Cutting a C₂₂H₁₄ hydrocarbon with one pentagon, three hexagons and one heptagon into fragments: lower bounds in the Hubbard model

The molecule is C₂₂H₁₄, with the SMILES C1=CC2=CC=CC3=C4C=CC5=CC=CC=C5C4=CC=C3C2=C1. Its 22 carbons, numbered in that order, have one π orbital each, and the 26 bonds are 1–2–…–22, 1–22, 3–21, 7–20, 8–17 and 11–16. The Hamiltonian is H = −t Σ hᵢⱼ + U Σ nᵢ↑nᵢ↓, where hᵢⱼ = Σσ (c†ᵢσ cⱼσ + h.c.) hops along a bond. Here t = 1 and U = 6, so energies are in units of t.

We bound E₀, the lowest energy of this finite lattice model with 22 π electrons, using interacting pieces of at most seven atoms.

Bounds are rounded outwards (lower ones down, upper ones up). Gaps and percentages come from the printed numbers.

From above, the best determinant found, which breaks spin symmetry with |n↑ − n↓| up to 0.89, gives −8.067 and a matrix-product state of bond dimension 300 gives E₀ ≤ −10.349, with a hopping energy of −19.2. For a lower bound, put xᵢ = nᵢ − 1 and qᵢ = xᵢ²/2. Since Σxᵢ = 0, the on-site terms equal 6Σqᵢ, and any multiple μΣxᵢ can be subtracted. If H is cut into pieces, E₀ is at least the sum of their lowest eigenvalues, each taken over all electron numbers N and spins S (Anderson's bound).

Start with the pentagons, hexagons and heptagons. Each term is shared equally among those of the five pieces that contain it. Here μ = 0. Like pieces share a row.

piece | how many | N, S | energy ≥
−(h₁₂ + h₁,₂₂ + h₂₃ + h₂₁,₂₂) − (1/2)h₃,₂₁ + 6(q₁ + q₂ + q₂₂) + 3(q₃ + q₂₁) | 1 | 5, 1/2 | −2.1023
−(h₃₄ + h₄₅ + h₅₆ + h₆₇ + h₂₀,₂₁) − (1/2)(h₃,₂₁ + h₇,₂₀) + 3(q₃ + q₇ + q₂₀ + q₂₁) + 6(q₄ + q₅ + q₆) | 1 | 7, 1/2 | −3.2113
−(h₇₈ + h₁₇,₁₈ + h₁₈,₁₉ + h₁₉,₂₀) − (1/2)(h₇,₂₀ + h₈,₁₇) + 3(q₇ + q₈ + q₁₇ + q₂₀) + 6(q₁₈ + q₁₉) | 2 | 6, 0 | −2.9496
−(h₁₁,₁₂ + h₁₂,₁₃ + h₁₃,₁₄ + h₁₄,₁₅ + h₁₅,₁₆) − (1/2)h₁₁,₁₆ + 3(q₁₁ + q₁₆) + 6(q₁₂ + q₁₃ + q₁₄ + q₁₅) | 1 | 6, 0 | −2.7269

So E₀ ≥ −2.1023 − 3.2113 − 2×2.9496 − 2.7269 = −13.9397. The pieces' ground states disagree: ⟨h₇,₂₀⟩ is 0.33 in {3, 4, 5, 6, 7, 20, 21} but 0.45 in {7, 8, 17, 18, 19, 20} (the trial state has 0.72), and ⟨q₇⟩ is 0.069 in {3, 4, 5, 6, 7, 20, 21} but 0.112 in {7, 8, 17, 18, 19, 20} (the trial state has 0.077). Moving a little of a term to the piece where it contributes the higher energy raises the sum.

The next table tunes the shares, then adds a free-electron piece that spans the whole graph (its minimum is −Σ|one-electron levels|), and then lets overlapping pieces trade terms Sᵢ·Sⱼ, xᵢxⱼ and longer hops that cancel in the sum. Each entry has its own tuned μ.

pieces | how many | atoms in each | equal | tuned | free piece | trades | gap/hopping energy | seconds
bonds | 26 | 2 | −28.74 | −28.59 | −23.31 | −23.31 | 68% | 7.4
stars (an atom and its neighbours) | 22 | 3–4 | −16.43 | −13.54 | −13.54 | −13.42 | 16% | 13
connected triples | 38 | 3 | −18.26 | −15.94 | −15.94 | −15.87 | 29% | 20
pentagons, hexagons and heptagons | 5 | 5–7 | −13.94 | −13.84 | −13.84 | −13.83 | 18% | 59
connected sets of four | 65 | 4 | −17.98 | −13.01 | −13.01 | −12.46 | 11% | 360
bonds with all their neighbours | 26 | 4–6 | −15.78 | −12.49 | −12.49 | −11.94 | 8.3% | 150

For the bonds with all their neighbours, the three steps remove 61%, 0% and 10% of the equal shares' gap. The stars end above the pentagons, hexagons and heptagons, although the latter have up to seven atoms.

Here is a whole certificate on the pentagons, hexagons and heptagons, with the shares from the column “tuned” rounded. Here μ = 0. A piece's slack is its mean in the trial state less its bound.

piece | copies | N, S | energy ≥ | slack
−(h₁₂ + h₁,₂₂ + h₂₃ + h₂₁,₂₂) − 0.5h₃,₂₁ + 6(q₁ + q₂ + q₂₂) + 3.1q₃ + 1.9q₂₁ | 1 | 5, 1/2 | −2.177 | 0.351
−(h₃₄ + h₄₅ + h₅₆ + h₆₇ + h₂₀,₂₁) − 0.5h₃,₂₁ − 0.6h₇,₂₀ + 2.9q₃ + 6(q₄ + q₅ + q₆) + 1.9q₇ + 3.7q₂₀ + 4.1q₂₁ | 1 | 7, 1/2 | −3.170 | 0.838
−(h₇₈ + h₁₇,₁₈ + h₁₈,₁₉ + h₁₉,₂₀) − 0.4h₇,₂₀ − 0.5h₈,₁₇ + 4.1q₇ + 3.7q₈ + 2.4q₁₇ + 6(q₁₈ + q₁₉) + 2.3q₂₀ | 1 | 6, 0 | −2.842 | 0.933
−(h₈₉ + h₉,₁₀ + h₁₀,₁₁ + h₁₆,₁₇) − 0.5h₈,₁₇ − 0.6h₁₁,₁₆ + 2.3q₈ + 6(q₉ + q₁₀) + 3.3q₁₁ + 4.1q₁₆ + 3.6q₁₇ | 1 | 6, 0 | −2.861 | 0.966
−(h₁₁,₁₂ + h₁₂,₁₃ + h₁₃,₁₄ + h₁₄,₁₅ + h₁₅,₁₆) − 0.4h₁₁,₁₆ + 2.7q₁₁ + 6(q₁₂ + q₁₃ + q₁₄ + q₁₅) + 1.9q₁₆ | 1 | 6, 0 | −2.792 | 0.404

So E₀ ≥ −2.177 − 3.170 − 2.842 − 2.861 − 2.792 = −13.842. The slacks add up to 3.492, which is this certificate's gap up to rounding, and 28% of that lies in the piece on {8, 9, 10, 11, 16, 17}. The best entry in the table of all the cuts gives −11.94 ≤ E₀ ≤ −10.349.